Rydberg blockade on a 26-site patch of the triangular lattice, at detuning Δ = 6

26 atoms sit on a triangular grid of spacing 1 (dots are empty):
   1   .   2   3   .   4
 5   6   7   8   9  10  11
  12  13  14  15  16  17
18  19  20  21  22  23  24
   .   .  25  26   .   .
A radius of 1.9 blockades 98 pairs. No such pair may be doubly excited. In units of half the Rabi frequency, H = −Σ σˣᵢ − Δk on the allowed configurations, where k counts excited atoms and Δ = 6. Bound the lowest energy E₀.

Bounds, including those on Hψ/ψ, ⟨k⟩ and the cliques' levels, are rounded outwards (lower ones down, upper ones up) unless marked ≈. Widths come from the printed bounds.

Keeping the blockade only inside the cliques {1,5,6,12}, {2,3,8,9}, {4,10,11}, {7,14,15,20}, {13,18,19}, {16,17,23,24}, {21,22,25,26} enlarges the space, which can only lower the energy. Each clique is then a superatom whose drive grows as √size, with lowest level −(6 + √(36 + 4×4))/2 > −6.606 and −(6 + √(36 + 4×3))/2 > −6.465, so E₀ ≥ −5×6.606 − 2×6.465 = −45.96.

Off-diagonal elements are ≤ 0, so E₀ ≥ min Hψ/ψ for any ψ > 0 (Barta). The N(k) configurations with k excitations leave at most F(k) atoms free to be excited. Take ψ = 1.76ᵏ. Then Hψ/ψ (last column) is lowest for an excited set that leaves the most free:
k | N | such a set | its free atoms | F | −k/1.76 − 6k − 1.76F ≥
0 | 1 | {} | {1…26} | 26 | −45.76
1 | 26 | {1} | {2,3,4,8,9,10,11,13…26} | 21 | −43.53
2 | 227 | {1,18} | {2,3,4,8,9,10,11,14,15,16,17,20…26} | 18 | −44.82
3 | 834 | {1,2,18} | {4,10,11,15,16,17,20…26} | 13 | −42.59
4 | 1354 | {1,4,18,24} | {2,3,8,14,15,20,21,22,25,26} | 10 | −43.88
5 | 929 | {1,2,4,18,24} | {15,20,21,22,25,26} | 6 | −43.41
6 | 235 | {1,4,18,20,22,24} | {2,3,8} | 3 | −44.69
7 | 13 | {1,2,4,13,15,24,25} | {} | 0 | −45.98
So this ψ gives E₀ ≥ −45.98. From above, ψ = 15ᵏ weights the rows by N×225ᵏ, mostly k = 6 (7.4%) and k = 7 (92.4%). The unrounded weights give ⟨k⟩ ≥ 6.923, so E₀ ≤ −(6 + 2/15)⟨k⟩ ≤ −42.46.

Now let ψ be any function of k. Barta gives E₀ ≥ −45.27 if every ratio r(k) = ψ(k+1)/ψ(k) has F(k)r(k) ≤ 45.27 − 6k − k/r(k−1). Rounding each down:
  r(0) = 45.27/26 → 1.741
  r(1) = (45.27 − 6 − 1/1.741)/21 → 1.842
  r(2) = (45.27 − 12 − 2/1.842)/18 → 1.788
  r(3) = (45.27 − 18 − 3/1.788)/13 → 1.968
  r(4) = (45.27 − 24 − 4/1.968)/10 → 1.923
  r(5) = (45.27 − 30 − 5/1.923)/6 → 2.111
  r(6) = (45.27 − 36 − 6/2.111)/3 → 2.142
and finally 45.27 − 42 − 7/2.142 ≈ 0.0020 ≥ 0. This is a tridiagonal eigenproblem with squared off-diagonals (k+1)F(k) = 26, 42, 54, 52, 50, 36, 21. Rayleigh's upper bound replaces F(k) by its mean (k+1)N(k+1)/N(k), giving 26, 2²×227/26 ≈ 34.9, 3²×834/227 ≈ 33.1, 4²×1354/834 ≈ 26.0, 5²×929/1354 ≈ 17.2, 6²×235/929 ≈ 9.11, 7²×13/235 ≈ 2.71.

Or each excited atom brings its own factor:
atoms | neighbours | factor | true occupation ≈
1, 4 | 1: {5,6,7,12} | 2.37 | 0.72
18, 24 | 18: {5,12,13,19} | 2.44 | 0.97
5, 11 | 5: {1,6,12,13,18} | 1.92 | <0.0001
2, 3 | 2: {3,6,7,8,9,14} | 1.68 | 0.21
25, 26 | 25: {14,19,20,21,22,26} | 1.68 | 0.0001
19, 23 | 19: {6,12,13,14,18,20,25} | 1.92 | <0.0001
6, 10 | 6: {1,2,5,7,12,13,14,19} | 1.77 | 0.24
12, 17 | 12: {1,5,6,7,13,18,19,20} | 0.15 | <0.0001
8 | 8: {2,3,7,9,13,14,15,16,21} | 1.77 | 0.52
20, 22 | 20: {7,12,13,14,15,19,21,25,26} | 1.77 | 0.97
21 | 21: {8,13,14,15,16,20,22,25,26} | 1.92 | <0.0001
7, 9 | 7: {1,2,3,6,8,12,13,14,15,20} | 1.92 | <0.0001
13, 16 | 13: {5,6,7,8,12,14,18,19,20,21} | 1.68 | <0.0001
14, 15 | 14: {2,6,7,8,9,13,15,19,20,21,22,25} | 1.68 | 0.0001
Of the 3619 configurations, none is worse than the first of these three:
  none excited, all free: −2×2.37 − 8×1.68 − 7×1.92 − 5×1.77 − 2×0.15 − 2×2.44 ≥ −45.650
  {5,7,9,11,19,21,23} excited, none free: −42 − 7/1.92 ≥ −45.646
  {6,8,10,18,20,22,24} excited, none free: −42 − 5/1.77 − 2/2.44 ≥ −45.645
So E₀ ≥ −45.650, against −45.98 with one factor.

Barta's and Rayleigh's bounds, each optimized separately, with parameters counted after symmetry and widths relative to the 1.5869 that driving provably gains below −42:
  ψ(k), from the two tridiagonal eigenvalues (7 parameters): [−45.2679, −42.4768], 176%
  a factor per excited atom (14 parameters, 0.1 s): [−45.6407, −43.5576], 131%
  × a function of k (20 parameters, 0.1 s): [−44.4718, −43.5577], 58%
  × a factor per free atom (34 parameters, 0.7 s): [−43.6265, −43.5857], 2.6%
  × pair factors at distance 2 in the blockade graph (98 parameters, 8 s): [−43.5936, −43.5867], 0.43%
  eigenvector (all 3619 configurations): [−43.5870, −43.5869]

With 98 parameters, the ψ found by minimizing ⟨H⟩ has min Hψ/ψ ≈ −55.41, while Barta's best ψ has ⟨H⟩ ≈ −43.5857.

Eigenvectors also give E₀ ≥ −41.9006 at Δ = 5.75 and −45.2779 at 6.25. By concavity in Δ, the ground state's ⟨k⟩ lies between 4(43.5869 − 41.9006) = 6.7452 and 4(45.2779 − 43.5869) = 6.764. So a measurement finds one of the 13 maximum independent sets with probability ≥ ⟨k⟩ − 6 ≥ 0.7452 (numerically 0.78).